IMS localization for one electron and a row of nuclei

(a) One electron has H = −∇² − Σ2Zᵢ/rᵢ in Rydberg units, with fixed charges Z = (3, 2, 3) on a line at x = (0, 6, 12). Enclose its lowest energy E₀, without the nuclei's repulsion.
(b) As in (a), with x = (0, 10, 20).
(c) As in (a), with x = (0, 16, 32).

Bounds are rounded outwards (lower ones down, upper ones up), and each ramp's cost is rounded up. Percentage gaps come from the rounded numbers as printed.

(a) Sharing the kinetic energy in proportion to the charges gives the united atom's energy. The united atom gives E₀ ≥ −(3 + 2 + 3)² = −64. To use the distances, write H = ΣJHJ − Σ|∇J|² for cut-offs J on overlapping slabs, with ΣJ² = 1. A cosine ramp of width w costs π²/(4w²) < 5/(2w²), and a slab pays for its narrower ramp. With the kinetic energy a slab's own nucleus gives at least −Z², and each other one at least −2Z over its distance from the slab.

With the ramps on [2, 4] and [8, 10], the slabs give
  around x = 0: −9 − 2 − 3/4 − 5/8 = −99/8 > −12.38
  around x = 6: −4 − 3 − 3 − 5/8 = −85/8 > −10.63
  around x = 12: −9 − 3/4 − 2 − 5/8 = −99/8 > −12.38
and E₀ is at least the least of these.

The 1s state of charge Z has ⟨1/r⟩ = 1/R − (1/R + Z)e^(−2ZR) about a point at distance R. The 1s state at x = 0 gives E₀ ≤ −9 − 2/3 + 38e^(−36)/3 − 1/2 + 37e^(−72)/2 < −10.16.

So −12.38 ≤ E₀ ≤ −10.16, a gap of 22% of the upper bound's size.

(b) The united atom gives E₀ ≥ −(3 + 2 + 3)² = −64.

With the ramps on [2, 5] and [15, 18], the slabs give
  around x = 0: −9 − 4/5 − 2/5 − 5/18 = −943/90 > −10.48
  around x = 10: −4 − 3 − 3 − 5/18 = −185/18 > −10.28
  around x = 20: −9 − 2/5 − 4/5 − 5/18 = −943/90 > −10.48
and E₀ is at least the least of these.

The 1s state at x = 0 gives E₀ ≤ −9 − 2/5 + 62e^(−60)/5 − 3/10 + 183e^(−120)/10 < −9.69.

So −10.48 ≤ E₀ ≤ −9.69, a gap of 8.2% of the upper bound's size.

(c) The united atom gives E₀ ≥ −(3 + 2 + 3)² = −64.

With the ramps on [3, 7] and [26, 30], the slabs give
  around x = 0: −9 − 4/9 − 6/25 − 5/32 = −70853/7200 > −9.85
  around x = 16: −4 − 2 − 3 − 5/32 = −293/32 > −9.16
  around x = 32: −9 − 3/13 − 2/5 − 5/32 = −20357/2080 > −9.79
and E₀ is at least the least of these.

The 1s state at x = 0 gives E₀ ≤ −9 − 1/4 + 49e^(−96)/4 − 3/16 + 291e^(−192)/16 < −9.43.

So −9.85 ≤ E₀ ≤ −9.43, a gap of 4.5% of the upper bound's size.